Heat-bath dynamics of the Blume–Emery–Griffiths chain

Each site of an infinite chain has a spin +, 0 or −. A configuration's weight has a factor 4 for each bond ++ or −− and 1/2 for each bond +− or −+. At rate 1 each site is redrawn given all the others. Bound the generator's gap Δ in equilibrium.

All bounds are rounded outwards (lower ones down, upper ones up). The percentage width comes from the printed bounds, as does the factor after “at least”, which is rounded down.

Minus the generator is H = Σhᵢ, with projectors hᵢ = 1 − (conditional average over site i). In each context, with a dot for that site, the odds of +:0:− are
64:4:1 in +·+
8:2:1 in +·0 0·+
2:1:2 in +·− −·+
1:1:1 in 0·0
1:2:8 in 0·− −·0
1:4:64 in −·−

Path coupling gives Δ ≥ κ if a one-site difference between two copies always heals faster, by κ, than it spreads. The difference heals at rate 1, and spreads at the total variation by which it shifts a neighbour's law. When the site beyond is +, 0, −, that is:
difference | either side | worst total
+/0 | 152/759, 13/33, 18/55 | 26/33
+/− | 182/345, 7/11, 182/345 | 14/11
0/− | 18/55, 13/33, 152/759 | 26/33
So κ = 1 − 14/11 = −3/11, which fails.

On 2 free sites (in parentheses) between fixed ones, the nonzero blocks of H are
+(++,+0,+−,0+,00,0−,−+,−0,−−)+ (and 1 more with this spectrum): characteristic polynomial x(x − 2)⁴(3795x² − 5657x + 2002)(3795x² − 9523x + 5868), eigenvalues 0, 0.578, 0.913, 1.09, 1.42, …
+(++,+0,+−,0+,00,0−,−+,−0,−−)0 (and 3 more with this spectrum): eigenvalues 0, 0.465, 0.888, 1.11, 1.53, …
+(++,+0,+−,0+,00,0−,−+,−0,−−)− (and 1 more with this spectrum): characteristic polynomial x(x − 2)⁴(3795x² − 6058x + 2123)(3795x² − 9122x + 5187), eigenvalues 0, 0.520, 0.923, 1.08, 1.48, …
0(++,+0,+−,0+,00,0−,−+,−0,−−)0: [[18,−6,−3,−6,0,0,−3,0,0], [−24,49,−3,0,−11,0,0,−11,0], [−24,−6,60,0,0,−6,0,0,−24], [−24,0,0,49,−11,−11,−3,0,0], [0,−11,0,−11,44,−11,0,−11,0], [0,0,−3,−11,−11,49,0,0,−24], [−24,0,0,−6,0,0,60,−6,−24], [0,−11,0,0,−11,0,−3,49,−24], [0,0,−3,0,0,−6,−3,−6,18]]/33, eigenvalues 0, 4/11, 28/33, 38/33, 18/11, …

A short certificate, checked exactly, is M = 0.5{h₁,h₂} + 0.5{h₂,h₃} + {h₁,h₃} + ΣᵢΣ_P aᵢ(P) Pᵢ ≥ 0, where h = ΣP, with one projector P for each context:
context | a₁, a₂, a₃ | 1 − Σa
+·+ | 0.25, 0.4, 0.33 | 0.02
+·0 | 0.15, 0.5, 0.33 | 0.02
+·−, −·+ | 0.25, 0.5, 0.23 | 0.02
0·+, 0·− | 0.35, 0.45, 0.18 | 0.02
0·0 | 0.2, 0.55, 0.23 | 0.02
−·0 | 0.15, 0.4, 0.43 | 0.02
−·− | 0.25, 0.45, 0.28 | 0.02
The anticommutators have total weight 1 at each distance up to 2, as in H², and farther terms commute and have products ≥ 0. So the translates of M add up to at most H² − 0.02H, and Δ ≥ 0.02.

The transfer matrix on +, 0, − is [[8,2,1], [2,2,2], [1,2,8]]/2. From (2x − 1)(2x − 7)(x − 5) = 0 its top eigenvalue is 5, with eigenvector (2, 1, 2). So P(++) = 16/45, P(+0) = 2/45, P(+−) = 2/45, P(0+) = 2/45, P(00) = 1/45, P(0−) = 2/45, P(−+) = 2/45, P(−0) = 2/45, P(−−) = 16/45.

Upper bounds. A test function Σₓe^(ikx)uₓ gives Δ ≤ f/S, its Dirichlet form over its variance, per site. Below, [w] is 1 where the string w occurs and 0 elsewhere. For u = spin at k = 0, f sums probability × rate × |change|² over one direction of each move that contributes: +(0→+)+ 4/225 × 64/69 × 1; +(0→+)0 2/225 × 8/11 × 1; +(0→+)− 4/225 × 2/5 × 1; +(−→+)+ 1/225 × 64/69 × 4; +(−→+)0 1/225 × 8/11 × 4; +(−→+)− 8/225 × 2/5 × 4; +(−→0)+ 1/225 × 4/69 × 1; +(−→0)0 1/225 × 2/11 × 1; +(−→0)− 8/225 × 1/5 × 1; 0(0→+)+ 2/225 × 8/11 × 1; 0(0→+)0 1/225 × 1/3 × 1; 0(0→+)− 2/225 × 1/11 × 1; 0(−→+)+ 1/225 × 8/11 × 4; 0(−→+)0 1/225 × 1/3 × 4; 0(−→+)− 8/225 × 1/11 × 4; 0(−→0)+ 1/225 × 2/11 × 1; 0(−→0)0 1/225 × 1/3 × 1; 0(−→0)− 8/225 × 2/11 × 1; −(0→+)+ 4/225 × 2/5 × 1; −(0→+)0 2/225 × 1/11 × 1; −(0→+)− 4/225 × 1/69 × 1; −(−→+)+ 8/225 × 2/5 × 4; −(−→+)0 8/225 × 1/11 × 4; −(−→+)− 64/225 × 1/69 × 4; −(−→0)+ 8/225 × 1/5 × 1; −(−→0)0 8/225 × 2/11 × 1; −(−→0)− 64/225 × 4/69 × 1. S is the Fourier sum of the covariances at all distances, and both come from unrounded values. The best few distinct bounds from each length of string, with k the best multiple of π/2 or π/3 for each u:
u | mean | covariance at distance 0, 1, … | k | S | f | Δ ≤
spin | 0 | 8/9, 28/45, 98/225 | 0 | 136/27 | 0.2984 | 0.0593
[+] | 4/9 | 20/81, 64/405, 221/2025 | 0 | 940/729 | 0.0981 | 0.0761
[0] | 1/9 | 8/81, 4/405, 2/2025 | 0 | 88/729 | 0.0940 | 0.779
[+] − [0] | 1/3 | 4/9, 8/45, 1/9 | 0 | 124/81 | 0.286 | 0.187
[++] | 16/45 | 464/2025, 64/405, 0.101 | 0 | 1.21 | 0.145 | 0.120
[+−] | 2/45 | 86/2025, −4/2025, −31/20250 | π/3 | 0.0438 | 0.0453 | 1.04
[+++] | 64/225 | 0.204, 0.147, 0.101 | 0 | 1.13 | 0.196 | 0.174
[++−] | 8/225 | 0.0343, −64/50625, −64/50625 | π/3 | 0.0359 | 0.0393 | 1.10
Optimizing u on 2, 3, 4, 5 sites (6, 18, 54, 162 parameters, 0.1 s) gives Δ ≤ 0.0588, 0.0580, 0.0579, 0.0579 at k = 0.

Lower bounds. Let εₘ be the least nonzero level of m consecutive terms with the worst fixed boundary. Terms more than 1 apart commute, so their products are ≥ 0, and ‖h‖ ≤ 1. Squaring the block and adding its translates, as Knabe did, then gives Δ ≥ (mεₘ − 1)/(m − 1), which no length below makes positive. More flexibly, a semidefinite program makes Σᵢⱼhᵢhⱼ/(m − |i − j|) − γΣhᵢ/m + Y⊗1 − 1⊗Y ≥ 0 on the block, where Y acts on the excited states of m − 1 terms, within each class of strings that they connect. Over all translates Y cancels and only distant products are missing, so H² ≥ γH and Δ ≥ γ.
m | largest matrix | εₘ ≥ | that boundary | unknowns in Y | γ | seconds
2 | 9 | 4/11 | 0…0 | 27 | 0.0156 | 0.05
3 | 27 | 0.2123 | 0…0 | 324 | 0.0469 | 0.1
4 | 81 | 0.1549 | 0…0 | 3159 | 0.0546 | 9
5 | 243 | 0.1263 | 0…0 | – | not run | 0.3

What mattered at m = 3. Each version of that inequality is limited by a worst block state (uncertified), whose products at distance 0, 1, … add up to about the best γ, in units of its energy. With Y = 0 it has 25, 50, 25% of its energy on successive terms, whereas Y forces equal shares.
version | % of its energy in the leading contexts | products by distance | γ
Y = 0 | 0·0: 16, +·0: 15, 0·+: 15, 0·−: 15, the rest: 39 | 1.000, −1.184, 0.009 | none
no products beyond distance 1 | +·−: 16, −·+: 16, +·+: 13, −·−: 13, the rest: 42 | 1.0000, −0.9700 | 0.0299
full | +·−: 32, −·+: 32, +·0: 6, 0·+: 6, the rest: 24 | 1.0000, −0.9543, 0.0012 | 0.0469

So 0.0546 ≤ Δ ≤ 0.0579, a width of 5.7% of the upper bound. The level ε₅ exceeds Δ by a factor of at least 2.1.